Temple and Schur bounds for Ni₆ as a strip of 4 edge-sharing triangles

All 6 sites are Ni²⁺ (s = 1). H = Σ J Sᵢ·Sⱼ over 9 bonds (model values, cm⁻¹):
J = 10 on 1–2, 2–3, 3–4, 4–5, 5–6
J = −5 on 2–4
J = −4 on 1–3, 3–5, 4–6
Bound E(S), the lowest energy of total spin S, and find the ground state's spin.

Bounds are rounded outwards (lower ones down, upper ones up), and the squared elements w and the terms of Schur's sum are rounded up. Errors and differences come from the printed numbers.

With S(…) summing spins, H is H₀ = −4 S₁·S₃ + 10 S(1,3)·S₂ − 4 S₄·S₆ + 10 S(4,6)·S₅ plus V = −5 S₂·S₄ + 10 S₃·S₄ − 4 S₃·S₅. If S(1,3), S(1,2,3), S(4,6) and S(4,5,6) have spins a, b, c and d, H₀ has Kambe's levels ε = −7 a(a+1) + 5 b(b+1) − 7 c(c+1) + 5 d(d+1) − 4. Piece by piece,
  −5 S₂·S₄ ≥ −5×1×1 = −5
  10 S₃·S₄ ≥ −10×1×(1 + 1) = −20
  −4 S₃·S₅ ≥ −4×1×1 = −4
So V ≥ −5 − 20 − 4 = −29.

By Weyl, a sector's nth level is at least its nth ε − 29; ρ is this bound for n = 2. Its first Kambe state has ⟨H⟩ = η ≥ E, where each bond of V adds J × projection factors × the dot product of the groups it joins. V's squared elements w to other states follow from 6j symbols, and only nonzero ones are listed. Temple gives E ≥ η − Σw/(ρ − η) if η < ρ. The Schur complement gives E ≥ L if L < ρ and Σ w/(ε − 29 − L) ≤ η − L.

S = 0, 15 multiplets: (a, b, c, d) = (2, 1, 2, 1) at ε = −68, (1, 1, 2, 1) at −40, (2, 1, 1, 1) at −40, (1, 0, 1, 0) at −32, …
  η = −68 − 5×(−1/2)×(3/4)×(−2) + 10×(3/4)×(3/4)×(−2) − 4×(3/4)×(−1/2)×(−2) = −86, and ρ = −69.
  To (1, 1, 2, 1) at −40: w = (3×10 + 2×4)²×5/192 < 37.61
  To (2, 1, 1, 1) at −40: w = (−2×5 − 3×10)²×5/192 < 41.67
  To (1, 0, 1, 0) at −32: w = 10²×25/108 < 23.15
  To (2, 2, 2, 2) at −28: w = (−2×5 − 10 − 2×4)²×27/320 = 66.15
  To (1, 1, 1, 1) at −12: w = 10²×25/576 < 4.341
  To (1, 2, 2, 2) at 0: w = (10 + 2×4)²×1/320 = 1.0125
  To (2, 2, 1, 2) at 0: w = (−2×5 − 10)²×1/320 = 1.25
  To (1, 2, 1, 2) at 28: w = 10²×1/8640 < 0.01158
  Temple: E ≥ −86 − 175.19508/17 ≥ −96.31.
  Schur: L = −92.17 works, as 37.61/23.17 + 41.67/23.17 + 23.15/31.17 + 66.15/35.17 + 4.341/51.17 + 1.0125/63.17 + 1.25/63.17 + 0.01158/91.17 ≤ 1.624 + 1.799 + 0.743 + 1.881 + 0.085 + 0.017 + 0.02 + 0.001 = 6.17 ≤ 6.17.

S = 1, 36 multiplets: (a, b, c, d) = (2, 1, 2, 1) at ε = −68, (1, 0, 2, 1) at −50, (2, 1, 1, 0) at −50, (2, 1, 2, 2) at −48, …
  η = −68 − 5×(−1/2)×(3/4)×(−1) + 10×(3/4)×(3/4)×(−1) − 4×(3/4)×(−1/2)×(−1) = −77, and ρ = −79.
  To (1, 0, 2, 1) at −50: w = (3×10 + 2×4)²×5/144 < 50.139
  To (2, 1, 1, 0) at −50: w = (−2×5 − 3×10)²×5/144 < 55.556
  To (2, 1, 2, 2) at −48: w = (−2×5 − 3×10 − 6×4)²×3/256 = 48
  To (2, 2, 2, 1) at −48: w = (−6×5 − 3×10 − 2×4)²×3/256 < 54.188
  To (1, 1, 2, 1) at −40: w = (3×10 + 2×4)²×5/768 < 9.4011
  To (2, 1, 1, 1) at −40: w = (−2×5 − 3×10)²×5/768 < 10.417
  To (2, 2, 2, 2) at −28: w = (−2×5 − 10 − 2×4)²×81/1280 < 49.613
  To (1, 0, 1, 1) at −22: w = 10²×25/432 < 5.7871
  To (1, 1, 1, 0) at −22: w = 10²×25/432 < 5.7871
  To (1, 1, 2, 2) at −20: w = (10 + 2×4)²×5/256 < 6.3282
  To (2, 1, 1, 2) at −20: w = (−2×5 − 3×10)²×1/2304 < 0.69445
  To (1, 2, 2, 1) at −20: w = (3×10 + 2×4)²×1/2304 < 0.62674
  To (2, 2, 1, 1) at −20: w = (−2×5 − 10)²×5/256 = 7.8125
  To (1, 1, 1, 1) at −12: w = 10²×25/2304 < 1.0851
  To (1, 2, 2, 2) at 0: w = (10 + 2×4)²×3/1280 < 0.75938
  To (2, 2, 1, 2) at 0: w = (−2×5 − 10)²×3/1280 = 0.9375
  To (1, 1, 1, 2) at 8: w = 10²×5/6912 < 0.072338
  To (1, 2, 1, 1) at 8: w = 10²×5/6912 < 0.072338
  To (1, 2, 1, 2) at 28: w = 10²×1/11520 < 0.0086806
  Temple fails, as η ≥ ρ.
  Schur: L = −93.41 works, as 50.139/14.41 + 55.556/14.41 + 48/16.41 + 54.188/16.41 + 9.4011/24.41 + 10.417/24.41 + 49.613/36.41 + 5.7871/42.41 + 5.7871/42.41 + 6.3282/44.41 + 0.69445/44.41 + 0.62674/44.41 + 7.8125/44.41 + 1.0851/52.41 + 0.75938/64.41 + 0.9375/64.41 + 0.072338/72.41 + 0.072338/72.41 + 0.0086806/92.41 ≤ 3.4795 + 3.8554 + 2.9251 + 3.3022 + 0.3852 + 0.4268 + 1.3627 + 0.1365 + 0.1365 + 0.1425 + 0.0157 + 0.0142 + 0.176 + 0.0208 + 0.0118 + 0.0146 + 0.001 + 0.001 + 0.0001 = 16.4076 ≤ 16.41.

S = 2, 40 multiplets: (a, b, c, d) = (2, 1, 2, 1) at ε = −68, (2, 1, 2, 2) at −48, (2, 2, 2, 1) at −48, (1, 1, 2, 1) at −40, …
  η = −68 − 5×(−1/2)×(3/4) + 10×(3/4)×(3/4) − 4×(3/4)×(−1/2) = −59, and ρ = −77.
  To (2, 1, 2, 2) at −48: w = (−2×5 − 3×10 − 6×4)²×27/1280 = 86.4
  To (2, 2, 2, 1) at −48: w = (−6×5 − 3×10 − 2×4)²×27/1280 < 97.54
  To (1, 1, 2, 1) at −40: w = (3×10 + 2×4)²×5/768 < 9.402
  To (2, 1, 1, 1) at −40: w = (−2×5 − 3×10)²×5/768 < 10.42
  To (1, 0, 2, 2) at −30: w = (10 + 2×4)²×1/16 = 20.25
  To (2, 2, 1, 0) at −30: w = (−2×5 − 10)²×1/16 = 25
  To (2, 2, 2, 2) at −28: w = (−2×5 − 10 − 2×4)²×189/6400 < 23.16
  To (1, 1, 2, 2) at −20: w = (10 + 2×4)²×9/256 < 11.4
  To (2, 1, 1, 2) at −20: w = (−2×5 − 3×10)²×1/1280 = 1.25
  To (1, 2, 2, 1) at −20: w = (3×10 + 2×4)²×1/1280 < 1.129
  To (2, 2, 1, 1) at −20: w = (−2×5 − 10)²×9/256 < 14.07
  To (1, 1, 1, 1) at −12: w = 10²×25/2304 < 1.086
  To (1, 0, 1, 2) at −2: w = 10²×1/432 < 0.2315
  To (1, 2, 1, 0) at −2: w = 10²×1/432 < 0.2315
  To (1, 2, 2, 2) at 0: w = (10 + 2×4)²×7/6400 < 0.3544
  To (2, 2, 1, 2) at 0: w = (−2×5 − 10)²×7/6400 = 0.4375
  To (1, 1, 1, 2) at 8: w = 10²×1/768 < 0.1303
  To (1, 2, 1, 1) at 8: w = 10²×1/768 < 0.1303
  To (1, 2, 1, 2) at 28: w = 10²×7/172800 < 0.004051
  Temple fails, as η ≥ ρ.
  Schur: L = −85.42 works, as 86.4/8.42 + 97.54/8.42 + 9.402/16.42 + 10.42/16.42 + 20.25/26.42 + 25/26.42 + 23.16/28.42 + 11.4/36.42 + 1.25/36.42 + 1.129/36.42 + 14.07/36.42 + 1.086/44.42 + 0.2315/54.42 + 0.2315/54.42 + 0.3544/56.42 + 0.4375/56.42 + 0.1303/64.42 + 0.1303/64.42 + 0.004051/84.42 ≤ 10.262 + 11.585 + 0.573 + 0.635 + 0.767 + 0.947 + 0.815 + 0.314 + 0.035 + 0.031 + 0.387 + 0.025 + 0.005 + 0.005 + 0.007 + 0.008 + 0.003 + 0.003 + 0.001 = 26.408 ≤ 26.42.

S = 3, 29 multiplets: (a, b, c, d) = (2, 1, 2, 2) at ε = −48, (2, 2, 2, 1) at −48, (2, 2, 2, 2) at −28, (1, 1, 2, 2) at −20, …
  η = −48 − 5×(−1/2)×(5/12)×2 + 10×(3/4)×(5/12)×2 − 4×(3/4)×(1/6)×2 = −122/3, between −40.667 and −40.666. The lowest ε is degenerate, so Weyl's E ≥ −77 stands.

Diagonalization certifies −88.9129 ≤ E(0) ≤ −88.9128. Errors from that upper end, relative to η − E ≈ −86 + 88.9128 = 2.9128, with Schur and Ritz keeping the lowest Kambe states exactly:
  Weyl: ≥ −97 (278%)
  Temple: ≥ −96.31 (254%)
  1 state: ≥ −92.17 (112%), ≤ −86 (100%)
  3 states: ≥ −89.64 (25%), ≤ −87.79 (39%)
  5 states: ≥ −89.10 (6.4%), ≤ −88.66 (8.7%)
  10 states: ≥ −88.925 (0.42%), ≤ −88.889 (0.82%)
  14 states: ≥ −88.9134 (0.021%), ≤ −88.9111 (0.058%)
Second-order perturbation theory, −86 − 37.61/28 − 41.67/28 − 23.15/36 − 66.15/40 − 4.341/56 − 1.0125/68 − 1.25/68 − 0.01158/96 ≈ −91.24, is too low by 80% of η − E.

For other spins Weyl gives E(4) ≥ −57 from (2, 2, 2, 2), E(5) ≥ −27 from (2, 2, 2, 3), E(6) ≥ 3 from (2, 3, 2, 3). That leaves S = 0 and 1 open. With every sector diagonalized, E(0) ≤ −88.9128 and any other spin has E ≥ −84.728, so 0 is lowest, by at least 4.1848 cm⁻¹.